A donor at the edge of a square quantum well in a magnetic field

An electron between hard walls at z = 0 and 0.75 has H = ½(p + A)² − 1/r, with r measured from z = 0 on the axis, and A = 0.25(−y, x), in effective atomic units. In the continuum, enclose E, the lowest level with L_z = −1, measured from (8/9)π² + 0.25.

Bounds are rounded outwards (lower ones down, upper ones up), with the costs Δ rounded down, and θ and the lowest K up. Percentages come from the printed bounds, and the one after “at most” is rounded up.

With ρ the distance in the plane, 1/r ≤ 1/ρ, and dropping the diamagnetic term gives the two-dimensional level n = 3/2, E ≥ −2/9 − 0.5, the last term being B(L_z − 1)/2.

Subband n is sin(nπz/0.75). The next six subbands, 2, 3, 4, 5, 6 and 7, cost 3, 8, 15, 24, 35 and 48 times (8/9)π² more than the lowest, or at least Δ = 26.3, 70.1, 131, 210, 307 and 421. Hydrogen's ground state and the diamagnetic inequality give ⟨1/r⟩ ≤ √(2⟨K⟩) for the whole kinetic energy K. The ratio of that bound to K's excess over the threshold falls as K grows. So in the higher subbands it is greatest at their lowest K, about 35.4, where it's √70.8/26.3 ≤ θ = 0.32. So 0.68Δ is left after the attraction. Let V(ρ) be the elements of 1/r from the lowest subband, with V₁ the diagonal one. Keeping that subband alone, the planar well of depth V₁ bounds E from above. Completing a square with each higher subband's remaining cost gives the deeper well W = V₁ + ΣV²/(0.68Δ), which bounds it from below. The table shows three of the V. Its W sums five, unrounded, and charges the rest of the variance to the sixth Δ.
ρ | 1/ρ | V₁ | V to 2 | V to 3 | V to 4 | variance of 1/r | W | 1.27/ρ − 0.263 + 0.03125ρ²
0.03 | 33.3 | 3.20 | 1.5 | 0.80 | 0.58 | 3.6 | 3.34 | 42.1
0.05 | 20.0 | 3.13 | 1.4 | 0.70 | 0.47 | 2.8 | 3.25 | 25.1
0.09 | 11.1 | 2.98 | 1.2 | 0.51 | 0.30 | 1.8 | 3.06 | 13.8
0.2 | 5.00 | 2.51 | 0.71 | 0.18 | 0.078 | 0.54 | 2.54 | 6.09
0.3 | 3.33 | 2.14 | 0.45 | 0.059 | 0.025 | 0.20 | 2.15 | 3.97
0.5 | 2.00 | 1.60 | 0.19 | −0.0021 | 0.0066 | 0.038 | 1.60 | 2.28
0.9 | 1.11 | 1.02 | 0.052 | −0.0065 | 0.0026 | 0.0028 | 1.02 | 1.17
2 | 0.500 | 0.490 | 0.0059 | −0.0011 | 4.2e-4 | 3.7e-5 | 0.490 | 0.497
3 | 0.333 | 0.330 | 0.0018 | −3.7e-4 | 1.4e-4 | 3.5e-6 | 0.330 | 0.442
5 | 0.200 | 0.199 | 4.0e-4 | −8.3e-5 | 3.1e-5 | 1.7e-7 | 0.199 | 0.772
The last column is proved to exceed W, so E ≥ −0.5 + 0.263 − 1.27²/(2·1.5²) ≥ −0.596. The mean squared separation along z is 0.5625·(1/3 − 0.5/π²) ≈ 0.159, so far out V₁ ≈ 1/ρ − 0.0795/ρ³.

Fine staircases put V₁'s level between −0.492754 and −0.492648, so E ≤ −0.492648. All the V² add up to the variance of 1/r in the lowest subband, so W's sum can stop after a few terms, with the remainder charged to the next Δ:
terms | next Δ | lower | gap/binding | seconds
0 | 26.3 | −0.492859 | 0.043% | 0.6
1 | 70.1 | −0.492857 | 0.042% | 0.6
2 | 131 | −0.492857 | 0.042% | 0.6
3 | 210 | −0.492857 | 0.042% | 0.6
5 | 421 | −0.492857 | 0.042% | 0.6
So one subband misses at most 0.043% of the binding energy, which is taken at the upper bound. The staircases' own error is 51% of the last gap.

The one-subband state has ⟨ρ⟩ ≈ 2.07 and ⟨V₁⟩ ≈ 0.563, and ⟨V²⟩/Δ is 0.0018/26.3 ≈ 6.8e-5 for 2, 4.2e-5/70.1 ≈ 6.0e-7 for 3, 1.1e-5/131 ≈ 8.4e-8 for 4, 1.9e-6/210 ≈ 9.0e-9 for 5 and 7.6e-7/307 ≈ 2.5e-9 for 6 (uncertified).

Moving the donor (at the centre only odd n couple):
its z | θ | lower | upper | gap/binding
0.375 | 0.18 | −0.521370 | −0.521235 | 0.026%
9/32 | 0.32 | −0.519146 | −0.518966 | 0.035%
0.1875 | 0.32 | −0.512894 | −0.512662 | 0.045%
0.09375 | 0.32 | −0.503725 | −0.503493 | 0.046%
0 | 0.32 | −0.492857 | −0.492648 | 0.042%
−0.1875 | 0.32 | −0.469134 | −0.468966 | 0.036%